SU(2) electrons at fillings 1/3, 3/5 and 5/3 of the lowest Landau level, in a square quantum well

Electrons with two degenerate flavours on the infinite plane are confined to the lowest Landau level, with ν particles per flux quantum. Lengths are in magnetic lengths ℓ, and energies in e²/ℓ. The heights z and z′ are averaged over the lowest subband of a well of width 3, with density ∝ sin²(πz/3). The pair potential is v(r) = ⟨1/√(r² + (z − z′)²)⟩, with transform v̂(k) = (2π/k)⟨exp(−k|z − z′|)⟩. We bound ε, the least interaction energy per particle less the uniform mean field, over all flavour states, in this projected model.

Bounds are rounded outwards: lower ones and their terms down, and upper ones (the trial states' energies) up. Gaps and percentages come from the printed numbers.

The guiding centres Rⱼ have a structure factor s = ⟨|Σⱼ exp(ik·Rⱼ)|²⟩/N ≥ 0, averaged over angles and without the mean density's peak. Write x = k² and [f] = ∫s f exp(−x/2) dx. A particle has on average aₘ = 2ν − 2(−1)ᵐ + [Lₘ] ≥ 0 partners of relative angular momentum m, with Laguerre's Lₘ(x). Swapping a pair's flavours gives −(−1)ᵐ, so the SU(2) generators' structure factor, also nonnegative, has moments [Lₘ]′ = 3 − (3/2)aₘ for even m and −3 + (1/2)aₘ for odd m. Pairs of holes can't be negative in number either, so aₘ ≥ 12 − 12/ν for odd m and 4 − 4/ν for even m. With U = v̂/(4π), ε = ε₀ + [U]/2, where ε₀ = −½∫U exp(−x/2) dx = −0.43035, rounded down. Since s ≥ 0, any W ≤ U has [W] ≤ [U], and any Y ≥ 0 has [Y] ≥ 0. A certificate is a W whose moment the constraints bound from below. Interval arithmetic proves each inequality for all x > 0.

ν = 1/3.
W = 0.1945L₀ + 0.035L₁ = 0.2295 − 0.035x ≤ U
Y = 0.001L₀ ≥ 0

x | 0.5 | 1 | 2 | 3 | 4 | 7 | 10 | 15
U | 0.4779 | 0.2943 | 0.1745 | 0.1262 | 0.0994 | 0.0614 | 0.0446 | 0.0307
W | 0.2120 | 0.1945 | 0.1595 | 0.1245 | 0.0895 | −0.0155 | −0.1205 | −0.2955
Y | 0.0010 | 0.0010 | 0.0010 | 0.0010 | 0.0010 | 0.0010 | 0.0010 | 0.0010

So [W] − [Y]′ = 0.316 − 0.459ν + 0.196a₀ + 0.035a₁, and ε ≥ −0.43035 + 0.08150 = −0.34885.

ν = 3/5.
W = 0.13865L₀ + 0.0141L₁ = 0.15275 − 0.0141x ≤ U
Y = 0.0001L₀ ≥ 0

x | 0.5 | 1 | 2 | 5 | 7 | 10 | 15
U | 0.4779 | 0.2943 | 0.1745 | 0.0823 | 0.0614 | 0.0446 | 0.0307
W | 0.1457 | 0.1387 | 0.1246 | 0.0823 | 0.0541 | 0.0118 | −0.0588
Y | 0.0001 | 0.0001 | 0.0001 | 0.0001 | 0.0001 | 0.0001 | 0.0001

So [W] − [Y]′ = 0.2488 − 0.3055ν + 0.1388a₀ + 0.0141a₁, and ε ≥ −0.4304 + 0.0327 = −0.3977.

ν = 5/3. Use the first certificate again.

So [W] − [Y]′ = 0.0326 + 0.196(a₀ − 8/5) + 0.035(a₁ − 24/5), and ε ≥ −0.43035 + 0.01630 = −0.41405.

Upper bounds come from Hartree–Fock states with full flavours and one partly filled. Uniform occupation f of a flavour gives its particles fε₀.

State | ν = 1/3 | ν = 3/5 | ν = 5/3
uniform occupation | −0.1434 | −0.258 | −0.3729
stripes | −0.2837 (period 4.4) | −0.344 (period 4.3) | −0.4010 (period 4.4)
triangular Wigner crystal | −0.3076 | −0.356 (of holes) | −0.4058 (of holes)
triangular crystal of 2-particle bubbles | −0.2793 | −0.345 (of holes) | −0.4001 (of holes)

Optimized lower bounds follow, first from the pair constraints up to a given m, and last with one group of them left out.

Constraints | ν = 1/3 | ν = 3/5 | ν = 5/3 | Time
s ≥ 0 alone | −0.4304 | −0.431 | −0.4304 | –
m ≤ 1 | −0.3463 | −0.398 | −0.4136 | 0.07 s
m ≤ 3 | −0.3384 | −0.398 | −0.4120 | 0.08 s
m ≤ 5 | −0.3384 | −0.398 | −0.4120 | 0.09 s
m ≤ 7 | −0.3384 | −0.397 | −0.4120 | 0.1 s
m ≤ 11 | −0.3381 | −0.397 | −0.4119 | 0.2 s
m ≤ 15 | −0.3381 | −0.397 | −0.4119 | 0.2 s
m ≤ 19 | −0.3381 | −0.397 | −0.4119 | 0.3 s
m ≤ 19 without aₘ ≥ 0 | −0.4304 | −0.431 | −0.4119 | –
m ≤ 19 without the flavour channel | −0.3381 | −0.397 | −0.4119 | –
m ≤ 19 without hole pairs | – | – | −0.4304 | –

With gaps relative to the best trial energy:
At ν = 1/3, −0.3381 ≤ ε ≤ −0.3076 (9.9%); at maximal polarization, the pair constraints of the one partly filled flavour give ε ≥ −0.3373.
At ν = 3/5, −0.397 ≤ ε ≤ −0.356 (12%); at maximal polarization, the pair constraints of the one partly filled flavour give ε ≥ −0.381.
At ν = 5/3, −0.4119 ≤ ε ≤ −0.4058 (1.5%); at maximal polarization, the pair constraints of the one partly filled flavour give ε ≥ −0.4118.

The first amplitudes at the relaxations' optima are uncertified, and 0 means under 0.0005.

m | 0 | 1 | 2 | 3 | 4 | 5 | 6 | 7
pseudopotential Vₘ | 0.667 | 0.412 | 0.320 | 0.270 | 0.238 | 0.215 | 0.197 | 0.184
ν = 1/3: aₘ with pair constraints | 0 | 0 | 0 | 0 | 0.49 | 5.36 | 0.12 | 0
in the best trial state | 0 | 0.28 | 0 | 1.40 | 0 | 2.08 | 0 | 1.52
ν = 3/5: aₘ with pair constraints | 0 | 0 | 2.41 | 3.67 | 0 | 0 | 0 | 0
in the best trial state | 0 | 1.72 | 0 | 2.67 | 0 | 2.74 | 0 | 2.19
ν = 5/3: aₘ with pair constraints | 1.60 | 4.80 | 1.60 | 4.80 | 1.70 | 5.87 | 1.62 | 4.80